Dicke model of 50 qubits with a diamagnetic term and a direct dipole coupling

N = 50 qubits with Pauli matrices X, Y, Z couple to an untruncated mode through q = a + a† and y = ΣXᵢ/√N. In units of a's quantum,
H = a†a + 0.125ΣZᵢ + 0.25q² + 0.2qy − 0.1y².
Enclose the ground energy E over all spin sectors, and ⟨q²⟩.

Bounds are rounded outwards (lower ones down, upper ones up), and product states' energies are rounded up. Gaps come from the printed numbers.

With |A|² = A†A, a†a = |a − a†|²/4 + q²/4 − 1/2, so the commuting coordinates x = (q, y) have the potential xᵀKx/4, with K = [2, 0.4; 0.4, −0.4]. The qubits' splitting is Δ = 0.25. If their total spin were an oscillator (Holstein–Primakoff), the squared frequencies would be the eigenvalues of diag(1, 0.25)(K + diag(0, 0.25)), so z² − 1.9625z − 0.115 = 0 and z ≈ −0.0569, 2.02. A negative root means that ⟨X⟩ = 0 is unstable at large N, so there is no estimate. A product state with ⟨X⟩ = 0.848, and each mode in its best Gaussian state, gives E ≤ −7.44808. Ritz's method on 3321 permutation-symmetric states about ⟨X⟩ = 0 gives E ≤ −7.45515, a gain of C ≈ 0.00707.

From below, subtract |A|²/4 for one operator A on each mode and each qubit, as if the ground state were a Gaussian in x.
For a: A = (a − a†) + 1.413q + 0.282y. Its commutator leaves (1.413 − 1)/2 = 0.2065.
For a qubit: A = −icY + 0.694(X − y/√50) + (0.056q + 0.017y)/√50. Its own X has the weight 0.694 + (0.017 − 0.694)/50 = 0.68046, so c = 0.25/0.68046 ≈ 0.367399 makes the commutator supply 0.125Z. In the sum over the group, Σ(X − y/√N)² = N − y² and its cross terms cancel, so the group costs 50(c² + 0.694²)/4 ≤ 7.70773.
Let W's rows be the linear forms in x that end each A. What is left of K is
K + diag(0, 0.694²) − WᵀW = [0.000295, 0.000582; 0.000582, 0.001823].
That is positive semidefinite, with the nonzero pivots 3.0e-4, 6.7e-4, so E ≥ 0.2065 − 7.70773 = −7.50123.

With more digits, and with parts of W left out:
restriction | lower bound | gap/C | time
no x in the mode's A (adiabatic) | −8.167 | 101 | 10 ms
W diagonal | −8.048 | 84 | 10 ms
no q in the qubits' A | −7.488 | 4.6 | 10 ms
no y in the mode's A | −8.020 | 80 | 10 ms
no restriction | −7.48678 | 4.5 | 10 ms

Re-optimized squares give H + 0.05q² ≥ −7.38746 and H − 0.05q² ≥ −7.60332. Subtracting E ≤ −7.45515 and dividing shows 1.3538 ≤ ⟨q²⟩ ≤ 2.9634 in the ground state, where a's vacuum has 1.

With one thing changed, and C taken afresh in each row:
change | product state's ⟨X⟩ | its energy | oscillator estimate | E | gap/C
mode–qubit couplings × 0.25 | 0.777 | −6.8232 | unstable | [−6.8634, −6.8289] | 6.1
× 0.5 | 0.795 | −6.9391 | unstable | [−6.9791, −6.9451] | 5.7
× 0.75 | 0.82 | −7.1431 | unstable | [−7.1827, −7.1497] | 5.0
× 1.5 | 0.899 | −8.4087 | unstable | [−8.4446, −8.4163] | 3.7
× 2 | 0.936 | −9.8901 | unstable | [−9.9220, −9.8974] | 3.4
each N × 4 | 0.852 | −30.3305 | unstable | [−30.3684, −30.3372] | 4.7
each N × 20 | 0.853 | −152.3720 | unstable | [−152.4098, −152.3787] | 4.6